H₅⁴⁺ as an irregular planar cluster: a lower bound from the local energy of a combination of Slater functions

An electron moves around these fixed nuclei, with positions (x, y, z) in bohr:
  1: charge 1 at (−1.2, −0.6, 0)
  2: charge 1 at (−0.2, −0.3, 0)
  3: charge 1 at (0.7, 0.4, 0)
  4: charge 1 at (1, −0.6, 0)
  5: charge 1 at (−0.4, 1.1, 0)
E is the ground-state energy. In atomic units, without the constant repulsion between the nuclei, H = −∇²/2 + V, where V is the sum over the nuclei of −(charge)/(distance from the nucleus). Write Δ for ∇².
A variational calculation with many Gaussians gives E ≈ −3.7224 (computed). The task is to prove a lower bound without a basis set.

Terms that are alike share a coefficient, and are written as sums:
  Σ is over all the nuclei
  Σ_D is over nucleus 4
  Σ_K is over the pair (1, 2), 1.0 apart
  Σ_L is over the pair (3, 4), 1.0 apart
  Σ_M is over the pair (2, 3), 1.1 apart
  Σ_O is over the pair (3, 5), 1.3 apart
  Σ_P is over the pair (2, 5), 1.4 apart
Inside a sum, a is the electron's distance from the first nucleus and b from the second. So |∇a| = 1 and Δa = 2/a, and c = ∇a·∇b is the cosine of the angle between the directions to the two nuclei. Also r² = x² + y² + z².

For a positive function P, which may have cusps but no kink across a surface, the local energy of φ = P is
  W = Hφ/φ = V − ΔP/(2P).
For any state ψ, integration by parts gives ⟨ψ|H − W|ψ⟩ = ∫|∇ψ − ψ∇φ/φ|²/2 ≥ 0, so E ≥ inf W (Barta's inequality). If P is a linear combination of fixed functions, W ≥ a given bound is one linear constraint on the coefficients for each point, so the best bound comes from linear programs, and needs no integrals. Only a few constraints are active. Adding a multiple of f to P changes W at the rate ((V − W)f − Δf/2)/P. The sum of these rates, weighted by the active constraints' Lagrange multipliers, is the rate at which the best bound starts to change, so it gives the coefficient's sign. The exception is an f that outgrows P far away, as a negative coefficient would then make P negative. Limits are for ε → 0⁺. Where W diverges, the constraint is that its leading coefficient is not negative, and the rates are those of that coefficient. The rates use the printed coefficients. Multipliers and optimized values are only computed. The multipliers add up to 1, apart from those where W diverges, and negligible ones are left out. “Proved” means that P > 0 and W ≥ the bound were verified for all configurations by interval arithmetic on boxes, with 1/r as a coordinate far away, and with each pole bounded through its coefficient. Proved bounds are rounded down, and the gaps and their percentages come from the bounds and E as printed.

Far away, W tends to −k²/2 if P falls off as exp(−kr), so the bound can only approach E if k ≤ √(−2E) ≈ 2.73. Start with equal orbitals on all the nuclei, P = Σ(exp(−2.6a)). At a nucleus, W has a pole with coefficient 2.6/P minus the charge. For one nucleus of each kind:
  nucleus 1: P ≈ 1.081, coefficient 1.405
  nucleus 2: P ≈ 1.183, coefficient 1.198
  nucleus 3: P ≈ 1.155, coefficient 1.251
  nucleus 4: P ≈ 1.113, coefficient 1.336
  nucleus 5: P ≈ 1.070, coefficient 1.430
No pole is negative, and E ≥ −5.42 is proved, which leaves a gap of 1.7 to the computed E. W is lowest at (0, 0.4, 0), 0.70 from nucleus 3, which is constraint (1).

Each new term comes from a scan of simple ones, with exponents and constants sized from the variational calculation. Every candidate in turn is added, with all the coefficients roughly optimized, and is set aside if that fails or makes them very large. One of the rest is picked by how close its bound comes to the computed E, with a penalty for a long formula. The other candidates shown are sampled afterwards, favouring those that gain, but leaving out any that beat it or nearly tie. Pairs of the candidates shown are tried too, though some may be skipped. A pair is kept only if it looks clearly better than those tried that include the term picked and have no tiny coefficient. These tries are reported only when they are adopted.

Round 1. About 230 candidates are tried for a term βf, including these:
  f = exp(−2.6√(2 + r²)), Δf = (6.76r²/(2 + r²) + 2.6r²/((2 + r²)√(2 + r²)) − 7.8/√(2 + r²)) exp(−2.6√(2 + r²)).
  f = Σ_O(exp(−1.3a − 1.3b)), Δf = Σ_O((−2.6/a − 2.6/b + 3.38(1 + c)) exp(−1.3a − 1.3b)).
  f = exp(−2.6√(1 + r²)), Δf = (6.76r²/(1 + r²) + 2.6r²/((1 + r²)√(1 + r²)) − 7.8/√(1 + r²)) exp(−2.6√(1 + r²)).
  f = Σ_M(ab exp(−2a − 2b)), Δf = Σ_M((2a/b + 2b/a − 8a − 8b + 2c + 8ab − 4ac − 4bc + 8abc) exp(−2a − 2b)).
  f = Σ_P(exp(−2.6a)/(3 + b)), Δf = Σ_P((−5.2/(a(3 + b)) + 6.76/(3 + b) − 2/(b(3 + b)²) + 5.2c/(3 + b)² + 2/(3 + b)³) exp(−2.6a)).
  f = Σ_O((a − b)² exp(−1.3a − 1.3b)), Δf = Σ_O((4(a − b)/a − 2.6(a − b)²/a − 4(a − b)/b − 2.6(a − b)²/b + 4(1 − c) + 3.38(1 + c)(a − b)²) exp(−1.3a − 1.3b)).
With all the coefficients optimized again:
  f | rate at (1) | best β | bound
  exp(−2.6√(2 + r²)) | 0.11 | 56 | −4.58
  Σ_O(exp(−1.3a − 1.3b)) | 0.78 | 0.10 | −5.35
  exp(−2.6√(1 + r²)) | 0.38 | 12 | −4.63
  Σ_M(ab exp(−2a − 2b)) | 0.21 | 10 | −4.74
  Σ_P(exp(−2.6a)/(3 + b)) | 0.077 | 1.7 | −5.34
  Σ_O((a − b)² exp(−1.3a − 1.3b)) | −0.86 | −0.077 | −5.36
Keep exp(−2.6√(2 + r²)), so that P = Σ(exp(−2.6a)) + β exp(−2.6√(2 + r²)).
With β = 50, E ≥ −4.59 is proved, which leaves a gap of 0.87.
At the optimum, the active constraint is:
  (1) (0.84, −0.14, 0), 0.49 from nucleus 4: multiplier 1

Round 2. About 230 candidates are tried for a term γf, including these:
  f = Σ_L(exp(−2.6a − 1.3b)), Δf = Σ_L((−5.2/a − 2.6/b + 1.69(5 + 4c)) exp(−2.6a − 1.3b)).
  f = Σ_D(exp(−2.6a)), Δf = Σ_D((6.76 − 5.2/a) exp(−2.6a)).
  f = Σ_P(exp(−1.3a − 1.3b)/(a + b)), Δf = Σ_P((−2.6/(a(a + b)) − 2.6/(b(a + b)) + 3.38(1 + c)/(a + b) − 2/(a(a + b)²) − 2/(b(a + b)²) + 5.2(1 + c)/(a + b)² + 4(1 + c)/(a + b)³) exp(−1.3a − 1.3b)).
  f = x² exp(−4√(1 + r²)), Δf = (2 + 16r²x²/(1 + r²) + 4r²x²/((1 + r²)√(1 + r²)) − 28x²/√(1 + r²)) exp(−4√(1 + r²)).
With all the coefficients optimized again:
  f | rate at (1) | best γ | bound
  Σ_L(exp(−2.6a − 1.3b)) | 0.51 | 0.90 | −4.35
  Σ_D(exp(−2.6a)) | 0.15 | 0.16 | −4.57
  Σ_P(exp(−1.3a − 1.3b)/(a + b)) | −0.024 | −1.0 | −4.56
  x² exp(−4√(1 + r²)) | 0.011 | 23 | −4.30
Keep x² exp(−4√(1 + r²)), so that P = Σ(exp(−2.6a)) + β exp(−2.6√(2 + r²)) + γx² exp(−4√(1 + r²)).
With γ = 23 and β = 40, E ≥ −4.31 is proved, which leaves a gap of 0.59.
At the optimum, the active constraints are:
  (1) (0.08, −0.15, 0), 0.32 from nucleus 2: multiplier 0.54
  (2) (0.8, −0.15, 0), 0.49 from nucleus 4: multiplier 0.46

Round 3. So far k = 2.6. Try other values in P = Σ(exp(−ka)) + β exp(−k√(2 + r²)) + γx² exp(−4√(1 + r²)), optimizing the coefficients for each:
  k = 1.9: −4.69
  k = 2.1: −4.55
  k = 2.3: −4.44
  k = 2.5: −4.34
  k = 2.6: −4.30
  k = 2.7: −4.28
Keep k = 2.7, so that P = Σ(exp(−2.7a)) + β exp(−2.7√(2 + r²)) + γx² exp(−4√(1 + r²)).
With γ = 28 and β = 53, E ≥ −4.29 is proved, which leaves a gap of 0.57.
At the optimum, the active constraints are:
  (1) (0.1, 0.8, 0), 0.58 from nucleus 5: multiplier 0.4
  (2) (0.86, −0.15, 0), 0.47 from nucleus 4: multiplier 0.39
  (3) (0.03, −0.18, 0), 0.26 from nucleus 2: multiplier 0.21

Round 4. About 230 candidates are tried for a term δf, including these:
  f = Σ_O((a − b) exp(−2.7a)), Δf = Σ_O((2/a − 5.4(a − b)/a − 2/b + 5.4(c − 1) + 7.29(a − b)) exp(−2.7a)).
  f = z² exp(−4√(1 + r²)), Δf = (2 + 16r²z²/(1 + r²) + 4r²z²/((1 + r²)√(1 + r²)) − 28z²/√(1 + r²)) exp(−4√(1 + r²)).
  f = Σ_M((b − a) exp(−2.7b)), Δf = Σ_M((−2/a + 2/b − 5.4(b − a)/b + 5.4(c − 1) + 7.29(b − a)) exp(−2.7b)).
  f = Σ_K(a exp(−2.7b)), Δf = Σ_K((2/a − 5.4a/b + 7.29a − 5.4c) exp(−2.7b)). It outgrows P far away, so δ ≥ 0.
With all the coefficients optimized again:
  f | rates at (1), (2), (3) | weighted sum | best δ | bound
  Σ_O((a − b) exp(−2.7a)) | 0.75, −0.043, 0.15 | 0.31 | 0.096 | −4.26
  z² exp(−4√(1 + r²)) | −0.0055, −0.0039, −0.0094 | −0.0057 | −31 | −4.14
  Σ_M((b − a) exp(−2.7b)) | 0.22, 0.30, 0.28 | 0.26 | 0.24 | −4.22
  Σ_K(a exp(−2.7b)) | −0.092, −0.15, 1.8 | 0.28 | 0.092 | −4.27
Keep z² exp(−4√(1 + r²)), so that P = Σ(exp(−2.7a)) + β exp(−2.7√(2 + r²)) + γx² exp(−4√(1 + r²)) + δz² exp(−4√(1 + r²)).
With δ = −31, γ = 35 and β = 60, E ≥ −4.14 is proved, which leaves a gap of 0.42.

So far, P = Σ(exp(−2.7a)) + 60 exp(−2.7√(2 + r²)) + 35x² exp(−4√(1 + r²)) − 31z² exp(−4√(1 + r²))
gives E ≥ −4.14. The gap is 11% of the binding energy, −E.

The search went further. Those steps are left out, as each gained little or was not proved, but they did lead to a better bound. The best one proved is E ≥ −4.1, which leaves a gap of 0.38, and comes from
  P = Σ(exp(−2.7a)) + 61 exp(−2.7√(2 + r²)) + 26x² exp(−4√(1 + r²)) − 33z² exp(−4√(1 + r²)) − 0.3 Σ_L((a − b)² exp(−1.35a − 1.35b)).